A two-dimensional donor near a hard hyperbolic hollow

Let r₁ and r₂ be the distances from z = −1 and z = 1 on the axis. An electron is kept to r₁ − r₂ > 1, with ψ = 0 on the boundary and H = −½∇² − 1/r₂, in effective atomic units. Enclose E, the lowest level that is even in y, in the continuum (y, z) plane.

Bounds are rounded outwards (lower ones down, upper ones up), as are the least and greatest ratios before they are added. Gaps come from the printed numbers.

Removing the wall gives E ≥ −2.

With ξ, η = (r₁ ± r₂)/2 and ψ = f(ξ)g(η), 2r₁r₂(H − ε)ψ/ψ = α(ξ) + β(η), where
  αf = (1 − ξ²)f″ − ξf′ − (2εξ² + 2ξ)f,
  βg = (η² − 1)g″ + ηg′ + (2εη² − 2η)g.
For positive f and g that vanish at the wall, min α + min β ≥ 0 proves E ≥ ε, and max α + max β ≤ 0 proves E ≤ ε, since (H − ε)ψ/ψ then has one sign (Barta). Write ε = −p²/2. Put t = (ξ − 1)/(ξ + 1) in f and η = 1 − ½t in g, with derivatives in t from now on. The form f = e^(−pξ)(ξ + 1)^σ u(t), with σ = 1/p − 0.5, keeps α bounded. When a quotient's numerator and denominator are expanded in t^j(1 − t)^(n − j), it is a weighted mean of the ratios of their coefficients.

At p = 1.46:
  5329αu = −(5329t − 10658t² + 5329t³)u″ − (2664.5 − 39808.36t + 6022.5t²)u′ + (7988.8864 + 310.5t)u,
  u = 1,
  α = (7988.8864 + 310.5t)/5329,
  with ratios 7988.8864/5329 ≈ 1.4991, 8299.3864/5329 ≈ 1.5574.
  βg = −(4t − t²)g″ − (2 − t)g′ − (4.1316 − 3.1316t + 0.5329t²)g, and a finite β needs g″(1) = −(1/3)g′(1),
  g = (1 − t)(77 − 25t + 9t² − t³) = 77 − 102t + 34t² − 10t³ + t⁴,
  β = (−114.1332 + 38.4232t − 26.5077t² + 29.6385t³ − 7.9277t⁴ + 0.5329t⁵)/(77 − 25t + 9t² − t³),
  with ratios −114.1332/77 ≈ −1.4822, −532.2428/360 ≈ −1.4785, −1014.1469/679 ≈ −1.4936, −960.6774/646 ≈ −1.4871, −445.147/310 ≈ −1.4360, −79.974/60 ≈ −1.3329.
Since 1.499 − 1.494 > 0, E ≥ −1.0658.

At p = 1.43:
  40898αu = −(40898t − 81796t² + 40898t³)u″ − (20449 − 299430.56t + 45045t²)u′ + (56244.9602 + 2451t)u,
  u = 89 − t,
  α = (5026250.4578 − 137536.5202t + 42594t²)/[40898(89 − t)],
  with ratios 5026250.4578/3639922 ≈ 1.3809, 9914964.3954/7238946 ≈ 1.3697, 4931307.9376/3599024 ≈ 1.3702.
  βg = −(4t − t²)g″ − (2 − t)g′ − (4.0449 − 3.0449t + 0.511225t²)g,
  g = (1 − t)(123 − 39t + 13t² − t³) = 123 − 162t + 52t² − 14t³ + t⁴,
  β = (−173.5227 + 70.2738t − 68.215475t² + 47.566375t³ − 9.690825t⁴ + 0.511225t⁵)/(123 − 39t + 13t² − t³),
  with ratios −173.5227/123 ≈ −1.4108, −797.3397/576 ≈ −1.3843, −1522.347275/1087 ≈ −1.4005, −1470.66425/1034 ≈ −1.4223, −705.7228/496 ≈ −1.4228, −133.0776/96 ≈ −1.3862.
Since 1.381 − 1.384 < 0, E ≤ −1.0224.

Polynomials fitted to flatten α and β do better, and are checked exactly. Numerical solutions guide the fits and each ε. The ranges are taken at ε ≈ E, and gaps are relative to the free level's binding 2. Degree 2 was dropped as too coarse.
degree | range of α | range of β | lower | upper | relative gap | seconds
3 | 1.8e-5 | 0.11 | −1.10 | −0.98 | 0.060 | 0.2
4 | 2.2e-6 | 0.018 | −1.054 | −1.037 | 0.0085 | 0.1
6 | 4.4e-8 | 6.1e-5 | −1.045607 | −1.045549 | 2.9e-5 | 0.09
8 | 1.3e-9 | 2.6e-7 | −1.04557799 | −1.04557773 | 1.3e-7 | 0.1
α and β approach the separation constants 1.446 and −1.446 (uncertified).

Scaling the wall and both foci together:
nucleus's z | lower | upper
0.7 | −0.4599 | −0.4598
0.9 | −0.8587 | −0.8586
1 | −1.0456 | −1.0455
1.4 | −1.5543 | −1.5542